Bazley's projection for a perturbed oscillator on the line

(a) A particle on the line has H = −d²/dx² + V with V = V₀ + P, V₀ = x² and P = 6/(x⁴ + x² + 1) (ħ²/2m = 1). E₀ is its lowest energy. Bound E₀ from below using only matrix elements of 1/P.
(b) E₀ is its lowest energy among odd states. The rest is as in (a).

Bounds are rounded outwards (lower ones down, upper ones up). Gaps and percentages come from the rounded numbers as printed.

(a) The ground state has no node, so work among even states. By symmetry all formulas are written for x > 0.

With V₀ alone the levels are eₙ = 4n + 1, so E₀ ≥ 1. As P > 0, Cauchy–Schwarz gives P ≥ Σ|φᵢ⟩(M⁻¹)ᵢⱼ⟨φⱼ| over the first few eigenfunctions, with Mᵢⱼ = (φᵢ, φⱼ/P). This leaves all other levels unmoved. Here 1/P = x⁴/6 + x²/6 + 1/6. In units of ‖φ₀‖², integrals are averages over e^(−x²), with ⟨xⁿ⁺²⟩/⟨xⁿ⟩ = (n + 1)/2.

Start with φ₀ = e^(−x²/2):
  M₀₀ = ⟨1/6 + x²/6 + x⁴/6⟩ = 1/6 + 1/12 + 1/8 = 3/8
The lowest level moves to 1 + 8/3 = 11/3, which is under e₁ = 5 and so bounds E₀.

Add φ₁ = (1 − 2x²)e^(−x²/2), of energy 5 and squared norm 2:
  M₀₁ = ⟨1/6 − x²/6 − x⁴/6 − x⁶/3⟩ = 1/6 − 1/12 − 1/8 − 5/8 = −2/3
  M₁₁ = ⟨1/6 − x²/2 + x⁴/6 + 2x⁸/3⟩ = 1/6 − 1/4 + 1/8 + 35/8 = 53/12
On this span the operator is diag(e) + M⁻¹diag(‖φ‖²) = [[1621/349, 384/349], [192/349, 1961/349]]. Its characteristic equation 349E² − 3582E + 8897 = 0 has no root below 4.213, which is under e₂ = 9 and so bounds E₀.

Upper bound. Take ψ = (1 + x² + x⁴)φ with φ = e^(−3x²/4), where the prefactor cancels the denominator of P. Averaging over the normalized φ², ⟨xⁿ⁺²⟩/⟨xⁿ⟩ = (n + 1)/3, so ⟨x²⟩ = 1/3, ⟨x⁴⟩ = 1/3, ⟨x⁶⟩ = 5/9, ⟨x⁸⟩ = 35/27 and ⟨x¹⁰⟩ = 35/9. Then
  norm = ⟨x⁸ + 2x⁶ + 3x⁴ + 2x² + 1⟩ = 35/27 + 10/9 + 1 + 2/3 + 1 = 137/27
  kinetic = ⟨9x¹⁰/4 − 15x⁸/2 + 19x⁶/4 + 5x⁴/2 + x²/4⟩ = 35/4 − 175/18 + 95/36 + 5/6 + 1/12 = 31/12
  potential = ⟨x¹⁰ + 2x⁸ + 3x⁶ + 8x⁴ + 7x² + 6⟩ = 35/9 + 70/27 + 5/3 + 8/3 + 7/3 + 6 = 517/27
and E₀ ≤ (31/12 + 517/27)/(137/27) = 2347/548 < 4.283.

So 4.213 ≤ E₀ ≤ 4.283, a gap of 2.2% of the shift that P causes (3.24). Numerically (uncertified) E₀ ≈ 4.2382. On the same scale the lower bounds 1.000, 3.666 and 4.213 miss it by 100%, 18% and 0.78%, and the upper by 1.4%.

(b) Writing ψ = xf(|x|) makes f a radial function in 3 dimensions, with ∇²f = f″ + 2f′/x and weight x². Below, x stands for |x|.

With V₀ alone the levels are eₙ = 4n + 3, so E₀ ≥ 3. Here 1/P = x⁴/6 + x²/6 + 1/6. In units of ‖φ₀‖², integrals are averages over e^(−x²), with ⟨xⁿ⁺²⟩/⟨xⁿ⟩ = (n + 3)/2.

Start with φ₀ = e^(−x²/2):
  M₀₀ = ⟨1/6 + x²/6 + x⁴/6⟩ = 1/6 + 1/4 + 5/8 = 25/24
The lowest level moves to 3 + 24/25 = 99/25, which is under e₁ = 7 and so bounds E₀.

Add φ₁ = (1 − 2x²/3)e^(−x²/2), of energy 7 and squared norm 2/3:
  M₀₁ = ⟨1/6 + x²/18 + x⁴/18 − x⁶/9⟩ = 1/6 + 1/12 + 5/24 − 35/24 = −1
  M₁₁ = ⟨1/6 − x²/18 + x⁴/54 − 4x⁶/27 + 2x⁸/27⟩ = 1/6 − 1/12 + 5/72 − 35/18 + 35/8 = 31/12
On this span the operator is diag(e) + M⁻¹diag(‖φ‖²) = [[2205/487, 192/487], [288/487, 3609/487]]. Its characteristic equation 487E² − 5814E + 16227 = 0 has no root below 4.44, which is under e₂ = 11 and so bounds E₀.

Upper bound. Take f = (1 + x² + x⁴)φ with φ = e^(−x²), where the prefactor cancels the denominator of P. Averaging over the normalized φ², ⟨xⁿ⁺²⟩/⟨xⁿ⟩ = (n + 3)/4, so ⟨x²⟩ = 3/4, ⟨x⁴⟩ = 15/16, ⟨x⁶⟩ = 105/64, ⟨x⁸⟩ = 945/256 and ⟨x¹⁰⟩ = 10395/1024. Then
  norm = ⟨x⁸ + 2x⁶ + 3x⁴ + 2x² + 1⟩ = 945/256 + 105/32 + 45/16 + 3/2 + 1 = 3145/256
  kinetic = ⟨4x¹⁰ − 8x⁸ + 4x⁶⟩ = 10395/256 − 945/32 + 105/16 = 4515/256
  potential = ⟨x¹⁰ + 2x⁸ + 3x⁶ + 8x⁴ + 7x² + 6⟩ = 10395/1024 + 945/128 + 315/64 + 15/2 + 21/4 + 6 = 42195/1024
and E₀ ≤ (4515/256 + 42195/1024)/(3145/256) = 12051/2516 < 4.79.

So 4.44 ≤ E₀ ≤ 4.79, a gap of 21% of the shift that P causes (1.65). Numerically (uncertified) E₀ ≈ 4.651. On the same scale the lower bounds 3.00, 3.96 and 4.44 miss it by 100%, 42% and 13%, and the upper by 8.4%.